Weighted clusters for the spin-1 Heisenberg model on the stacked square-hexagon-dodecagon lattice, J = (−1, −0.6, 0.6, 0.6)

Spins 1 sit on the infinite stacked square-hexagon-dodecagon lattice (identical layers directly above each other). Its 3D cell has twelve sites (A1 to A12), and A10(−1,1,0) is A10 shifted by (−1,1,0) cells. Each cell's 30 bonds form four symmetry classes:
class 1, J₁ = −1: A1–A4, A2–A3, A5–A6, A7–A9, A8–A11, A10–A12 (in a layer, making dimers)
class 2, J₂ = −0.6: A1–A2, A3–A4, A5–A11, A6–A8, A7–A10, A9–A12 (in a layer, making dimers)
class 3, J₃ = 0.6: A1–A5, A2–A10(−1,1,0), A3–A8(0,1,0), A4–A9, A6–A7, A11–A12(−1,0,0) (in a layer, making dimers)
class 4, J₄ = 0.6: A1–A1(0,0,1), A2–A2(0,0,1), A3–A3(0,0,1), A4–A4(0,0,1), A5–A5(0,0,1), A6–A6(0,0,1), A7–A7(0,0,1), A8–A8(0,0,1), A9–A9(0,0,1), A10–A10(0,0,1), A11–A11(0,0,1), A12–A12(0,0,1) (between layers, making chains)
H = Σ J Sᵢ·Sⱼ counts each bond once, with ħ = 1. Bound the ground-state energy per site, e.

Bounds are rounded outwards (lower ones down, upper ones up). Gaps and percentages come from the printed numbers.

Let c₁, c₂, c₃, c₄ be the means of ⟨S·S⟩ over each class. Then e = −0.5 c₁ − 0.3 c₂ + 0.3 c₃ + 0.6 c₄. Adding angular momenta shows −c₁ ≥ −1 on a bond, −c₂ ≥ −1 on a bond and c₃ + 2c₄ ≥ −4 on a three-arm star (A1, A5, A1(0,0,1), A1(0,0,−1)). Multiplying by 0.5, 0.3 and 0.3 and summing gives e ≥ −2.0000.

Any state bounds e from above. These repeat a unit along the given cell vectors, perhaps with commuting or disjoint gates on top, so that interval arithmetic can evaluate them on the infinite lattice.
optimized unit | repeated by | e ≤
24 unentangled spins | (1,0,0) (0,1,0) (0,0,2) | −1.5848
24 spins with 60 commuting gates exp(−iθSᶻSᶻ), one a bond, in local axes | (1,0,0) (0,1,0) (0,0,2) | −1.6679
three 8-site clusters | (1,0,0) (0,1,0) (0,0,2) | −1.6420
three 8-site clusters joined by twelve 2-site gates | (1,0,0) (0,1,0) (0,0,2) | −1.6749

For Anderson's cluster bound, spread one cell's total couplings, −6 for c₁, −3.6 for c₂, 3.6 for c₃ and 7.2 for c₄, over the matching terms in a cluster, to make an operator W. Averaged over its symmetry copies, ⟨W⟩ = 12e in the ground state, so e ≥ λ/12 for its lowest eigenvalue λ. The weights can be tuned, and other terms added with weights that cancel over equivalent places, since neither changes that average. These are four of 26 clusters tried with tuned weights, each the best trade-off of bound and simplicity in its size range, except III, picked as a weaker contrast:
I, A1 with its five neighbours and one further site: A1, A4, A5, A2, A6, A1(0,0,1), A1(0,0,−1)
II, A1 with its five neighbours and two further sites: A1, A4, A5, A2, A1(0,0,1), A1(0,0,−1), A5(0,0,1), A5(0,0,−1)
III, a hexagon with two of its 14 neighbours: A1, A2, A3, A3(0,0,1), A4(0,0,1), A1(0,0,1), A5(0,0,1), A8(0,1,0)
IV, a class-1 bond with its eight neighbours: A1, A4, A2, A3, A5, A9, A1(0,0,1), A1(0,0,−1), A4(0,0,1), A4(0,0,−1)

The table has certified lower bounds on e, with the number of free weights in brackets. The gap is from a row's best bound to the best trial state's energy, relative to that energy's magnitude, 1.6749.
cluster | sites | bonds by class | equal weights | tuned weights | added pair terms | added four-site terms | gap | seconds
I | 7 | 2+1+1+2 | −1.9641 | −1.9635 (1) | −1.9521 (4) | none free | 17% | 0.2
II | 8 | 1+1+3+4 | −1.9497 | −1.9202 (2) | −1.9202 (8) | −1.9202 (16) | 15% | 0.7
III | 8 | 2+2+2+2 | −2.0761 | none free | −2.0402 (4) | none free | 22% | 0.5
IV | 10 | 4+2+2+4 | −1.9243 | −1.8963 (2) | −1.8962 (4) | not run | 13% | 8
On IV, tuned weights close 11% of the gap from −1.9243 and added pair terms 0.040%. The 7 sites of I beat the 8 of III by 0.0881.

Number the sites of IV from 1 to 10. Each row's terms share its weight evenly.
for | terms | equal weight | mean in a ground state of that W | tuned weight
c₁ | 1–2 | −1.5 | 0.857 | −7.48
c₁ | 3–4 | −1.5 | 0.990 | 0.04
c₁ | 7–9, 8–10 | −3 | 0.958 | 1.44
c₂ | 1–3, 2–4 | −3.6 | 0.979 | −3.6
c₃ | 1–5, 2–6 | 3.6 | −1.318 | 3.6
c₄ | 1–7, 1–8, 2–9, 2–10 | 7.2 | −1.275 | 7.2
Equal weights let c₁ be 0.857 on 1–2 but 0.990 on the equivalent 3–4. Tuning gives these two terms the weights −7.5 and 0.040, and both means become 0.944 in a mixture of the tuned W's lowest states. For total Sᶻ = 0, 1, 2, 3, 4, W's lowest levels are −22.7567, −22.7567, −22.7547, −22.0847, −21.1436, and no other sector goes below the least of them. With these rounded weights, interval Cholesky factorization proves W ≥ −22.7567, so e ≥ −1.8964. The table's −1.8963 comes from a separate certificate, with the weights tuned to seven decimals.

The best lower bound is the table's entry for IV with added pair terms, whose certificate isn't printed. So −1.8962 ≤ e ≤ −1.6749, which is 0.0901 to 0.3114 below the unentangled state's −1.5848.
uncertified mean | optimum of cluster IV | best trial state | difference × coefficient in e
c₁ | 0.9436 | 0.9000 | 0.0218
c₂ | 0.9992 | 0.8932 | 0.0318
c₃ | −1.2461 | −0.8548 | 0.1174
c₄ | −1.2513 | −1.1675 | 0.0503
The last column adds up to 0.2213, which is cluster IV's gap.

Retuning cluster II, without added terms, at other values of J₃ gives these bounds, beside its uncertified means:
J₃ | e ≥ | c₁ | c₂ | c₃ | c₄
0 | −1.6335 | 0.98 | 0.95 | 0.03 | −1.43
0.2 | −1.7079 | 0.99 | 0.97 | −0.90 | −1.39
0.4 | −1.8071 | 0.99 | 0.97 | −1.07 | −1.34
0.8 | −2.0431 | 0.98 | 0.96 | −1.27 | −1.26
1 | −2.1734 | 0.98 | 0.95 | −1.34 | −1.22
1.4 | −2.4513 | 0.96 | 0.93 | −1.44 | −1.14
Used as a trial state at another J₃, the original ground state has energy e + (0.5 c₃)(J₃ − 0.6), which can't be below that row's bound. Since e ≤ −1.6749, J₃ = 1.4 gives c₃ ≥ (−2.4513 + 1.6749)/0.4 ≥ −1.941 and J₃ = 0 gives c₃ ≤ (−1.6335 + 1.6749)/(−0.3) ≤ −0.138.